Density-matrix conditions for a sawtooth ring of 4 triangles in the Hubbard model

The eight sites have one orbital each, and the 12 bonds are 1–2–3–4, 1–4, 1–5, 1–6, 2–5, 2–7, 3–7, 3–8, 4–6 and 4–8. The Hamiltonian is H = −t Σ hᵢⱼ + U Σ nᵢ↑nᵢ↓, where hᵢⱼ = Σσ (c†ᵢσ cⱼσ + h.c.) hops along a bond. Here t = 1 and U = 4, so energies are in units of t.

We bound E₀, the lowest energy of this finite lattice model with seven electrons and any spin, by minimizing ⟨H⟩ under conditions that every two-electron density matrix obeys. The dual solutions are verified in interval arithmetic.

Bounds are rounded outwards (lower ones down, upper ones up). Gaps, gains and their percentages come from the printed numbers.

The one-electron levels are −3.236, −1.414 (twice), 0, 1.236, 1.414 (twice) and 2, so seven free electrons leave an open shell, with one in the orbital at 0. The best determinant found gives E₀ ≤ −6.749 and a Lanczos vector of spin 1/2 over 3920 determinants gives E₀ ≤ −7.860, a correlation energy of 1.111.

Averaged over spin rotations and the eight permutations of the sites that preserve H, the one- and two-electron density matrices have 174 distinct entries, which fix ⟨H⟩ and are tied by ⟨Σnᵢ⟩ = 7 and ⟨c†c(Σnᵢ − 7)⟩ = 0. Condition D asks for ⟨A†A⟩ ≥ 0 for every combination A of products cc, which gives blocks of 36 singlet and 28 triplet pairs. Alone, it lets all 21 electron pairs take the ground state of two electrons with the one-body terms divided by 6. That energy is at least −0.9524 for a singlet and −0.7751 for a triplet, so E₀ ≥ 21×(−0.9524) = −20.0004. This puts 6.19 electrons in one orbital.

Q does the same for c†c†, and G for c†c less a constant, with 64 charge and 64 spin operators. T1 and T2 ask for ⟨A†A + AA†⟩ ≥ 0 with A made of ccc or of c†cc, in which three-electron terms cancel; T2 has 512 spin-½ and 224 spin-3/2 operators. Symmetry splits the blocks further.

conditions | largest block | seconds | E₀ ≥ | gap/correlation energy
DQ | 13 | 0.1 | −9.775 | 172%
DG | 18 | 0.2 | −8.401 | 49%
DQG | 18 | 0.3 | −8.355 | 45%
DQG + T1 | 43 | 0.5 | −8.085 | 20%
DQG + T2 terms within a bond | 21 | 0.2 | −8.348 | 44%
DQG + T2 terms on any two sites | 48 | 0.4 | −8.217 | 32%
DQG + T1 + T2 | 132 | 4.9 | −7.991 | 12%
DQG at Sᶻ = ½, without the spin average | 35 | 1.4 | −8.207 | 31%

The optima found violate the missing conditions by these lowest eigenvalues, for A with a unit vector of coefficients over distinct products of spin orbitals.

optimum | Q (singlet, triplet) | G (charge, spin) | T1 (spin ½, 3/2) | T2 (spin ½, 3/2)
D | −2.3, −2.3 | −2.9, −15 | −2.4, −2.4 | −15, −15
DQ | imposed | −0.25, −0.34 | −0.12, −0.074 | −0.39, −0.38
DG | −0.027, −0.0037 | imposed | −0.042, −0.030 | −0.072, −0.038
DQG | imposed | imposed | −0.033, −0.018 | −0.053, −0.035
DQG + T1 | imposed | imposed | imposed | −0.013, −0.016

A most violated T2 operator at the DQG optimum has 1%, 47% and 52% of its weight on one, two and three sites. Of the 0.364 that T1 and T2 gain together, T1 alone brings 74% and T2 within bonds 2%. Taking one block out of DQG lowers its unrounded bound by 0.314 for G's spin block, 0.193 for D's singlets, 0.087 for G's charge block, 0.046 for Q's singlets and 0.008 for D's triplets, and by under 0.001 for Q's triplets. Some of the uncertified optimal moments compare with the symmetry-averaged trial state's as follows.

moment | DQ | DQG | all five | trial state
⟨n₁⟩ | 0.870 | 0.860 | 0.855 | 0.854
⟨n₅⟩ | 0.880 | 0.890 | 0.895 | 0.896
⟨n₁↑n₁↓⟩ | 0.035 | 0.077 | 0.092 | 0.100
⟨n₅↑n₅↓⟩ | 0.029 | 0.057 | 0.068 | 0.075
⟨h₁₂⟩ | 0.642 | 0.672 | 0.670 | 0.667
⟨h₁₅⟩ | 1.028 | 0.976 | 0.985 | 1.000
⟨S₁·S₂⟩ | −0.144 | −0.071 | −0.051 | −0.043
⟨S₁·S₅⟩ | −0.427 | −0.229 | −0.224 | −0.219
natural occupation 3 | 1.885 | 1.809 | 1.809 | 1.824
natural occupation 4 | 0.885 | 0.950 | 0.977 | 0.997
natural occupation 5 | 0.115 | 0.154 | 0.147 | 0.136

As the electron number N varies, the first three rungs give these lower bounds.

N | best determinant | trial spin | E₀ ≤ | DQ | DG | DQG | last gap/correlation energy
3 | −6.849 | 1/2 | −7.159 | −7.427 | −7.241 | −7.237 | 25%
4 | −7.745 | 1 | −8.171 | −8.654 | −8.319 | −8.289 | 28%
5 | −7.779 | 1/2 | −8.609 | −9.603 | −8.976 | −8.885 | 33%
6 | −7.693 | 0 | −8.900 | −10.291 | −9.185 | −9.132 | 19%
7 | −6.749 | 1/2 | −7.860 | −9.775 | −8.401 | −8.355 | 45%
8 | −4.337 | 0 | −5.800 | −7.978 | −6.563 | −6.410 | 42%
9 | −1.524 | 1/2 | −2.518 | −4.425 | −3.747 | −3.219 | 71%